Weighted cluster bounds for the Hubbard model with correlated hopping on a chain with triangles, pentagons and four sites per cell at n = 1

Spin-½ electrons move on an infinite one-dimensional lattice with sites A, B, C and D in each cell. Each cell's bonds, with the far end's cell offset in brackets, are of five types:
  α: A–D
  β: B–D, B–D(1)
  γ: C–D
  δ: A–A(1)
  ζ: B–B(1)
Coordination numbers are 3 for A, 4 for B and D, and 1 for C.

  H = Σ_bonds [−t T_ij + κ(X_ij + X_ji)] + Σ_sites U d_i,

with T_ij = Σ_σ (c†_iσ c_jσ + h.c.), n_i = n_i↑ + n_i↓, d_i = n_i↑ n_i↓ and X_ij = Σ_σ (c†_iσ c_jσ + h.c.) n_i,−σ. Here t = 1, κ = 0.2 and U = 1. There is n = 1 electron per site, and e is the ground-state energy per site. How well do clusters of 2 to 7 sites bound e from below?

Bounds are rounded outwards (lower ones down, upper ones up), and levels are rounded down unless marked “about”. Unless stated otherwise, gaps and percentages come from the printed numbers.

Single bonds. Sharing each site's terms equally among its bonds writes H − μ Σ n_i, with μ = 0.5, as a sum of two-site operators h.
  α, 1 per cell (1 = A, 2 = D): h = −T_12 + 0.2(X_12 + X_21) + (1/3) d_1 + 0.25 d_2 − (1/6) n_1 − 0.125 n_2. With N = 0 to 4 electrons the lowest levels are 0, −7/48 − (1/48)√2305 ≥ −1.1461, −1.7525, −0.7462 and 0.
  β, 2 per cell (1 = B, 2 = D): h = −T_12 + 0.2(X_12 + X_21) + 0.25(d_1 + d_2) − 0.125(n_1 + n_2). The levels are 0, −1.125, −1.7299, −0.725 and 0.
  γ, 1 per cell (1 = C, 2 = D): h = −T_12 + 0.2(X_12 + X_21) + d_1 + 0.25 d_2 − 0.5 n_1 − 0.125 n_2. The levels are 0, −0.3125 − 0.0625√265 ≥ −1.3300, −1.9428, −0.3125 − 0.0375√281 ≥ −0.9412 and 0.
  δ, 1 per cell (1 = A, 2 = A): h = −T_12 + 0.2(X_12 + X_21) + (1/3)(d_1 + d_2) − (1/6)(n_1 + n_2). The levels are 0, −7/6, −1/6 − (1/30)√2329 ≥ −1.7754, −23/30 and 0.
  ζ, 1 per cell (1 = B, 2 = B): the same h as β.
A cell has ⟨Σ n_i⟩ = 4, so e ≥ [−1.7525 + 2 × (−1.7299) − 1.9428 − 1.7754 − 1.7299 + 0.5 × 4]/4 = −2.1651.

Upper bounds come from trial states. Uncorrelated sites, filled at random so as to minimize just the on-site terms, have energy 0. A Hartree–Fock state in a doubled cell (local spins up to 0.20, hardly any net spin) gives e ≤ −0.9287. Matrix-product states of bond dimension 16, 40 and 100 give e ≤ −0.8617, −0.9096 and −0.9339. A gap is the distance from a lower bound to −0.9339, relative to the energy 0.9339 gained over the uncorrelated sites.

Anderson's clusters. Averaging a ground state over the lattice's symmetries keeps its energy and gives equivalent terms equal means. So if a cluster operator h has the same total coefficient, for each type of term, as one cell of H − μ Σ n_i, then 4e − 4μ = ⟨h⟩, which is at least the lowest level λ of h over all sectors of particle number and Sᶻ. Each bound has its own best μ, and a cluster's means refer to a mixture of the lowest states of h with the right density. Several clusters (I, II, …) may share h, and then their λ add. In equal sharing, each of them counts once for every symmetric copy that it has per cell. The table gives the lower bound on e when each total is shared equally, and when the shares are optimized. Sites are named by position, so B1 is site B of cell 1.
row | sites | shape | bonds | largest sector | equal weights | optimized | gap | seconds
(a) | B0 B1 D1; A0 C0 D0; A0 D0 A1 | triangle; path; path | 2β 1ζ; 1α 1γ; 1α 1δ | 9 | −1.5155 | −1.4282 | 53% | 0.2
(b) | A0 C0 D0; B0 B1 D1; A0 A1 A2 | path; triangle; path | 1α 1γ; 2β 1ζ; 2δ | 9 | −1.4412 | −1.4137 | 51% | 0.1
(c) | B0 A1 B1 D1; A0 C0 D0 A1 | triangle, one dangling site; path | 1α 2β 1ζ; 1α 1γ 1δ | 36 | −1.4310 | −1.3685 | 47% | 0.2
(d) | B0 B1 C1 D1; A0 A1 D1 A2 | triangle, one dangling site; star | 2β 1γ 1ζ; 1α 2δ | 36 | −1.2863 | −1.2616 | 35% | 0.2
(e) | B0 A1 B1 C1 D1; A0 B0 D0 A1 D1 | triangle, two dangling sites; 5-ring | 1α 2β 1γ 1ζ; 2α 2β 1δ | 100 | −1.3788 | −1.2484 | 34% | 0.4
(f) | B0 A1 B1 C1 D1; A0 A1 C1 D1 A2 | triangle, two dangling sites; tree | 1α 2β 1γ 1ζ; 1α 1γ 2δ | 100 | −1.2386 | −1.1586 | 24% | 0.7
(g) | A0 B0 A1 B1 C1 D1 | triangle, three dangling sites | 1α 2β 1γ 1δ 1ζ | 400 | −1.2435 | −1.2429 | 33% | 0.3
(h) | A0 B0 D0 A1 B1 C1 D1 | triangle, 5-ring, one dangling site | 2α 3β 1γ 1δ 1ζ | 1225 | −1.2316 | −1.2039 | 29% | 1
(i) | A0 B0 A1 B1 C1 D1 A2 | triangle, four dangling sites | 1α 2β 1γ 2δ 1ζ | 1225 | −1.1493 | −1.1418 | 22% | 0.9
With equal weights (e) and (g) each lose to some smaller cluster. At equal size, optimized (i) beats (h) despite having fewer bonds.

Number the sites as listed, from 1. Row (d) has bonds β 14 24, γ 34, ζ 12 in I and α 23, δ 12 24 in II. Its optimized weights, at μ = 0.68, round to
  h on I = −2(T_14 + T_24)/2 − T_34 − T_12 + 0.4(X_14 + X_24)/2 + 0.4(X_41 + X_42)/2 + 0.2 X_34 + 0.2 X_43 + 0.4(X_12 + X_21)/2 + (d_1 + d_2)/2 + d_3 + 0.89 d_4 − 0.68(n_1 + n_2)/2 − 0.68 n_3 − 0.47 n_4.
  h on II = −T_23 − (T_12 + T_24)/2 + 0.2 X_23 + 0.2 X_32 + 0.09(X_12 + X_42)/2 + 0.31(X_21 + X_24)/2 + 0.01(d_1 + d_4)/2 + 0.99 d_2 + 0.11 d_3 − 0.04(n_1 + n_4)/2 − 0.64 n_2 − 0.21 n_3.
With 0, 1, 2, … electrons the lowest levels are about 0.00, −2.59, −4.55, −5.162, −5.166, −4.19, −3.39, −2.01, −0.77 on I; 0.00, −1.64, −2.599, −2.601, −2.601, −2.599, −2.589, −1.57, −0.67 on II. The proved minima give e ≥ [−5.1656 − 2.6013 + 0.68 × 4]/4 ≥ −1.2618. A separate certificate, not shown, has less rounded coefficients, and its own minima over all particle numbers give −1.2616.

Row (g) has bonds α 36, β 26 46, γ 56, δ 13, ζ 24. Its optimized weights, at μ = 0.66, round to
  h = −T_36 − 2(T_26 + T_46)/2 − T_56 − T_13 − T_24 + 0.2 X_36 + 0.2 X_63 + 0.4(X_26 + X_46)/2 + 0.4(X_62 + X_64)/2 + 0.2 X_56 + 0.2 X_65 + 0.04 X_13 + 0.36 X_31 + 0.4(X_24 + X_42)/2 + 0.16 d_1 + 0.84 d_3 + (d_2 + d_4)/2 + d_5 + d_6 + 0.02 n_1 − 0.68 n_3 − 0.66(n_2 + n_4)/2 − 0.66 n_5 − 0.66 n_6.
The levels are about 0.00, −2.91, −5.18, −6.35, −7.05, −7.610, −7.612, −6.85, −6.12, −5.14, −4.33, −2.71, −1.28. The proved minimum gives e ≥ [−7.6116 + 0.66 × 4]/4 = −1.2429.

Row (i) has bonds α 36, β 26 46, γ 56, δ 13 37, ζ 24. In its certificate, at μ = 0.66, h is the sum over rows of the coefficient times the average of the operators.
operators | equal share | mean at equal shares (uncertified) | optimized coefficient, rounded
d_i on A, total 1:
  d_1, d_7 | 2/3 | 0.17 | 0.04
  d_3 | 1/3 | 0.20 | 0.96
X_ij on δ bonds, total 0.4:
  X_13, X_73 | 1/2 | 0.64 | 0.11
  X_31, X_37 | 1/2 | 0.58 | 0.29
n_i on A, total −0.66:
  n_1, n_7 | 2/3 | 1.04 | −0.08
  n_3 | 1/3 | 0.95 | −0.58
The terms that leave no choice add −T_36 − 2(T_26 + T_46)/2 − T_56 − (T_13 + T_37)/2 − T_24 + (d_2 + d_4)/2 + d_5 + d_6 + 0.2 X_36 + 0.2 X_63 + 0.4(X_26 + X_46)/2 + 0.4(X_62 + X_64)/2 + 0.2 X_56 + 0.2 X_65 + 0.4(X_24 + X_42)/2 − 0.66(n_2 + n_4)/2 − 0.66 n_5 − 0.66 n_6.
The levels are about 0.00, −2.88, −5.10, −6.05, −6.70, −7.184, −7.207, −7.207, −7.198, −6.69, −6.13, −5.15, −4.34, −2.72, −1.28. The proved minimum gives e ≥ [−7.2075 + 0.66 × 4]/4 ≥ −1.1419. A separate certificate with less rounded coefficients gives −1.1418. Equal weights let ⟨n_1⟩ exceed ⟨n_3⟩ by 0.09, and the optimum brings both to about 0.92.

Reweighting (i) gains 0.0075, or 3.5% of its gap at equal weights. By the unrounded bounds of separate runs, reweighting only n_i gives 11% of that gain, only X_ij gives 7% and only d_i gives 3%. Reweighting all but n_i gives 51%, all but X_ij gives 97% and all but d_i gives 12%.

The gap 0.2079 of (i) splits among the terms of H by the difference of their uncertified means:
term | coefficient per site | mean in the bound | in the best trial state | part of the gap
T_ij on γ bonds | −0.25 | 1.372 | 1.292 | 0.020
T_ij on δ bonds | −0.25 | 1.219 | 1.045 | 0.044
T_ij on ζ bonds | −0.25 | 1.674 | 0.921 | 0.188
d_i on A | 0.25 | 0.171 | 0.228 | 0.014
d_i on B | 0.25 | 0.149 | 0.163 | 0.004
d_i on C | 0.25 | 0.407 | 0.253 | −0.039
d_i on D | 0.25 | 0.171 | 0.193 | 0.006
X_ij on γ bonds with i on C | 0.05 | 0.941 | 0.777 | −0.008
X_ij on ζ bonds | 0.1 | 0.703 | 0.398 | −0.031
Eight smaller terms, not listed, make up 0.010.

Result: −1.1418 ≤ e ≤ −0.9339, a gap of 22%. The lower bound comes from the separate certificate for row (i).